Three quarks of masses 1, 2 and 15 with linear forces alone

In the 3D continuum (ħ = 1), with no exchange symmetry imposed, H = p₁²/2 + p₂²/4 + p₃²/30 + Σ rᵢⱼ. Bound the lowest energy E at zero total momentum.

Final and intermediate bounds are rounded outwards (lower ones down, upper ones up), with their coefficients rounded in the safe direction. Gaps come from the printed numbers.

1. Sharing the kinetic energy. Each of these momenta is conjugate to its pair's separation, and is squared using p₁ + p₂ + p₃ = 0:
k₁₂ = 0.6p₁ − 0.4p₂, k₁₂² = 0.6p₁² + 0.4p₂² − 0.24p₃²
k₁₃ = 0.8p₁ − p₃/5, k₁₃² = 0.8p₁² − 0.16p₂² + p₃²/5
k₂₃ = 2p₂/3 − p₃/3, k₂₃² = −2p₁²/9 + 2p₂²/3 + p₃²/3
The kinetic energy is at least 0.434k₁₂² + 0.354k₁₃² + 0.199k₂₃², term by term:
p₁²: 0.6·0.434 + 0.8·0.354 − (2/9)·0.199 ≤ 1/2
p₂²: 0.4·0.434 − 0.16·0.354 + (2/3)·0.199 ≤ 1/4
p₃²: −0.24·0.434 + 0.2·0.354 + (1/3)·0.199 ≤ 1/30

2. The pairs. H is at least the sum of three pair Hamiltonians, each its ak² plus its potential. If φu > 0 and Q = r(h − ε)(φu)/φ ≥ 0, then h ≥ ε, by Barta's inequality. The polynomial u is the series solution of Q = 0, cut off and rounded down.
As 0.434 ≥ 1/2.31, pair 12 is at least h/2.31, with h = −∇² + 2.31r.
ε = 3.97, φ = exp(−2.6r): Q = −ru″ − (2 − 5.2r)u′ + (5.2 − 10.73r + 2.31r²)u.
Then u = 1 + 2.6r + 2.71r² + 1.39r³ gives Q ≥ 0.05r + 0.008r² + 5.839r³ − 8.655r⁴ + 3.210r⁵ ≥ 0, as 8.655² ≤ 4·5.839·3.210.
As 0.354 ≥ 1/2.83, pair 13 is at least h/2.83, with h = −∇² + 2.83r.
ε = 4.55, φ = exp(−2.7r): Q = −ru″ − (2 − 5.4r)u′ + (5.4 − 11.84r + 2.83r²)u.
Then u = 1 + 2.7r + 2.886r² + 1.467r³ gives Q ≥ 0.004r + 0.0112r² + 5.1579r³ − 9.2019r⁴ + 4.1516r⁵ ≥ 0, as 9.2019² ≤ 4·5.1579·4.1516.
As 0.199 ≥ 1/5.03, pair 23 is at least h/5.03, with h = −∇² + 5.03r.
ε = 6.67, φ = exp(−3.3r): Q = −ru″ − (2 − 6.6r)u′ + (6.6 − 17.56r + 5.03r²)u.
Then u = 1 + 3.3r + 4.33r² + 2.73r³ gives Q ≥ 0.02r + 0.056r² + 12.63r³ − 26.16r⁴ + 13.73r⁵ ≥ 0, as 26.16² ≤ 4·12.63·13.73.
So E ≥ 3.97/2.31 + 4.55/2.83 + 6.67/5.03 ≥ 4.652.

3. A Gaussian. Take ψ = exp(−(r₁₂² + 2r₁₃² + 3r₂₃²)/2), and read its coefficients as conductances, with Laplacian
L = [3, −1, −2; −1, 4, −3; −2, −3, 5].
With node 3 grounded, its inverse is [4, 1; 1, 3]/11.
The resistances Rᵢⱼ are 5 (12), 4 (13) and 3 (23), over 11. Each component of rᵢⱼ has the variance Rᵢⱼ/2, so ⟨r⟩ = 2√(R/π) and ⟨1/r⟩ = 2/√(πR), while ⟨pᵢ²⟩ = 3Lᵢᵢ/2. The kinetic energy is (3/4)(3 + 4/2 + 5/15) = 4, and Σ⟨r⟩ = 2(√5 + √4 + √3)/√(11π) ≤ 2.0305.

4. The upper bound. Stretching that state by t gives ⟨H⟩ ≤ 4/t² + 2.0305t. At t = 1.6, E ≤ 4.812.

Result: 4.652 ≤ E ≤ 4.812. The gap is 10.3% of the trial state's kinetic energy, 4/1.6² ≈ 1.56. Exact pair levels, which guided each ε, would give 4.786, and a basis of Gaussians gives 4.799 (both uncertified).

Second case. With no exchange symmetry imposed, H = p₁²/2 + p₂²/4 + p₃²/30 + Σ (rᵢⱼ − 1/(10rᵢⱼ)).

1. Sharing the kinetic energy.
k₁₂ = 5p₁/8 − 3p₂/8, k₁₂² = 5p₁²/8 + 3p₂²/8 − 15p₃²/64
k₁₃ = 0.8p₁ − p₃/5, k₁₃² = 0.8p₁² − 0.16p₂² + p₃²/5
k₂₃ = 2p₂/3 − p₃/3, k₂₃² = −2p₁²/9 + 2p₂²/3 + p₃²/3
The kinetic energy is at least 0.442k₁₂² + 0.337k₁₃² + 0.207k₂₃², term by term:
p₁²: (5/8)·0.442 + 0.8·0.337 − (2/9)·0.207 ≤ 1/2
p₂²: (3/8)·0.442 − 0.16·0.337 + (2/3)·0.207 ≤ 1/4
p₃²: −(15/64)·0.442 + 0.2·0.337 + (1/3)·0.207 ≤ 1/30

2. The pairs.
As 0.442 ≥ 1/2.27, pair 12 is at least h/2.27, with h = −∇² − 0.227/r + 2.27r.
ε = 3.67, φ = exp(−2.6r): Q = −ru″ − (2 − 5.2r)u′ + (4.973 − 10.43r + 2.27r²)u.
Then u = 1 + 2.48r + 2.46r² + 1.18r³ gives Q ≥ 0.013 + 0.03904r + 0.06118r² + 4.247r³ − 6.724r⁴ + 2.678r⁵ ≥ 0, as 6.724² ≤ 4·4.247·2.678.
As 0.337 ≥ 1/2.97, pair 13 is at least h/2.97, with h = −∇² − 0.297/r + 2.97r.
ε = 4.33, φ = exp(−2.8r): Q = −ru″ − (2 − 5.6r)u′ + (5.303 − 12.17r + 2.97r²)u.
Then u = 1 + 2.65r + 2.78r² + 1.38r³ gives Q ≥ 0.003 + 0.04295r + 0.03784r² + 4.540r³ − 8.538r⁴ + 4.098r⁵ ≥ 0, as 8.538² ≤ 4·4.540·4.098.
As 0.207 ≥ 1/4.84, pair 23 is at least h/4.84, with h = −∇² − 0.484/r + 4.84r.
ε = 5.80, φ = exp(−3.3r): Q = −ru″ − (2 − 6.6r)u′ + (6.116 − 16.69r + 4.84r²)u.
Then u = 1 + 3.05r + 3.68r² + 2.08r³ gives Q ≥ 0.016 + 0.0138r + 0.05838r² + 7.248r³ − 16.91r⁴ + 10.06r⁵ ≥ 0, as 16.91² ≤ 4·7.248·10.06.
So E ≥ 3.67/2.27 + 4.33/2.97 + 5.80/4.84 ≥ 4.272.

3. A Gaussian. Take ψ = exp(−(r₁₂² + 2r₁₃² + 3r₂₃²)/2), and read its coefficients as conductances, with Laplacian
L = [3, −1, −2; −1, 4, −3; −2, −3, 5].
With node 3 grounded, its inverse is [4, 1; 1, 3]/11.
The resistances Rᵢⱼ are 5 (12), 4 (13) and 3 (23), over 11. The kinetic energy is (3/4)(3 + 4/2 + 5/15) = 4, Σ⟨1/r⟩ = 2√(11/π)·(1/√5 + 1/√4 + 1/√3) ≥ 5.7055, and Σ⟨r⟩ = 2(√5 + √4 + √3)/√(11π) ≤ 2.0305.

4. The upper bound. Stretching that state by t gives ⟨H⟩ ≤ 4/t² + 2.0305t − 0.57055/t. At t = 1.5, E ≤ 4.444.

Result: 4.272 ≤ E ≤ 4.444. The gap is 9.7% of the trial state's kinetic energy, 4/1.5² ≈ 1.78. Exact pair levels would give 4.407, and a basis of Gaussians gives 4.421 (both uncertified).